Ranking 4 shapes of H₈⁷⁺

Shape I: Sites 1–8 are fixed at (0,2,1), (1,1,2), (1,3,0), (1,3,4), (2,0,1), (2,2,3), (3,1,0) and (3,1,4), in units of 1.4/√3.
Shape II: Sites 1–8 are fixed at (0,0,2), (1,1,1), (1,3,3), (2,2,2), (3,3,1), (4,2,0), (4,4,2) and (5,5,1), in units of 1.4/√3.
Shape III: Sites 1–8 are fixed at (0,3,1), (1,2,0), (1,4,2), (2,1,1), (2,3,3), (3,0,0), (3,2,2) and (4,1,3), in units of 1.4/√3.
Shape IV: Sites 1–8 are fixed at (0,0,1), (0,2,3), (1,1,2), (1,3,0), (2,2,1), (2,4,3), (3,3,2) and (4,4,1), in units of 1.4/√3.
Each site holds a proton. An electron in ℝ³ has H = −½Δ − Σ Zᵢ/rᵢ in atomic units, Zᵢ being the 8 charges and rᵢ its distances to them. How do I, II, III and IV rank by the ground energy E, and by E + U with the nuclear repulsion U?

Bounds are rounded outwards (lower ones down, upper ones up). Differences and the percentage come from the printed bounds.

First, each one's point group, its repulsion, and the upper bound from an atomic orbital exp(−Zᵢrᵢ) on the best site:
I (Cs): U = 7/1.4 + 9/√(15.68/3) + 6/√(21.56/3) + 2/√(31.36/3) + 2/√(37.24/3) + 2/√15.68 is in [12.866143, 12.866144]. Site 2 feels the potential 3/1.4 + 4/2.29 ≈ 3.89, and gives E ≤ −4.02.
II (Ci): U = 7/1.4 + 8/√(15.68/3) + 4/√(21.56/3) + 4/√(37.24/3) + 2/√15.68 + 2/√(62.72/3) + 1/√33.32 is in [12.242403, 12.242404]. Site 4 feels the potential 3/1.4 + 3/2.29 + 1/3.52 ≈ 3.74, and gives E ≤ −3.88.
III (C₂): U = 8/1.4 + 10/√(15.68/3) + 4/√(21.56/3) + 4/√(37.24/3) + 2/√15.68 is in [13.220858, 13.220859]. Site 4 feels the potential 3/1.4 + 3/2.29 + 1/2.68 ≈ 3.83, and gives E ≤ −3.96.
IV (Cs): U = 7/1.4 + 10/√(15.68/3) + 6/√(21.56/3) + 2/√(37.24/3) + 2/√15.68 + 1/√(62.72/3) is in [12.903667, 12.903668]. Site 5 feels the potential 3/1.4 + 4/2.29 ≈ 3.89, and gives E ≤ −4.02.

By Lieb's monotonicity theorem, E can't fall if none of the 28 distances shrinks. No matching of equal nuclei does that for any two of I, II, III and IV.

Write E = −k²/2. Relative to −½Δ + k²/2, each k/rᵢ has the eigenvalue 1/n on the nth shell of Sturmians (hydrogen orbitals with exponent k) about its site. Raising these to 1/(N+1) past shell N can only strengthen the attraction, and dropping them only weaken it, so finite matrices enclose E (Birman–Schwinger). The table has these enclosures, and how many of the 6 pairs they order.
N | I | II | III | IV | by E | by E+U | time
2 | [−5.92, −2.58] | [−5.91, −2.46] | [−5.94, −2.63] | [−5.93, −2.60] | 0 | 0 | 60 ms
4 | [−4.56, −4.02] | [−4.46, −3.73] | [−4.59, −4.05] | [−4.58, −4.02] | 0 | 1 | 90 ms
6 | [−4.480, −4.421] | [−4.33, −4.17] | [−4.508, −4.443] | [−4.492, −4.416] | 3 | 5 | 0.2 s
9 | [−4.468, −4.453] | [−4.300, −4.278] | [−4.495, −4.480] | [−4.478, −4.462] | 5 | 6 | 3.2 s

N = 9 leaves open I/IV in E. The ground state is invariant under its point group, and the same shells give a floor ρ under the second invariant level. So an invariant Gaussian trial function with variance σ² has Temple's E ≥ ⟨H⟩ − σ²/(ρ − ⟨H⟩).
I: 503 functions (27 s) give E ≤ ⟨H⟩ ≤ −4.462321 and σ² ≤ 7.56×10⁻⁵; with ρ = −3.78, E(I) ≥ −4.462321 − 7.56×10⁻⁵/0.682321 ≥ −4.46244.
IV: 503 functions (27 s) give E ≤ ⟨H⟩ ≤ −4.4726087 and σ² ≤ 8.11×10⁻⁵; with ρ = −3.51, E(IV) ≥ −4.4726087 − 8.11×10⁻⁵/0.9626087 ≥ −4.472693.

With the best bounds above, the differences in E are IV − III in [0.007, 0.023], I − IV in [0.01016, 0.01038] and II − I in [0.162, 0.185]. So III < IV < I < II. The widest enclosure is 12% of the least difference between III and II, 0.18. The single orbitals wrongly put I below III and IV below III. The differences in E + U are I − II in [0.439, 0.462], IV − I in [0.02715, 0.02736] and III − IV in [0.294, 0.310]. So II < I < IV < III.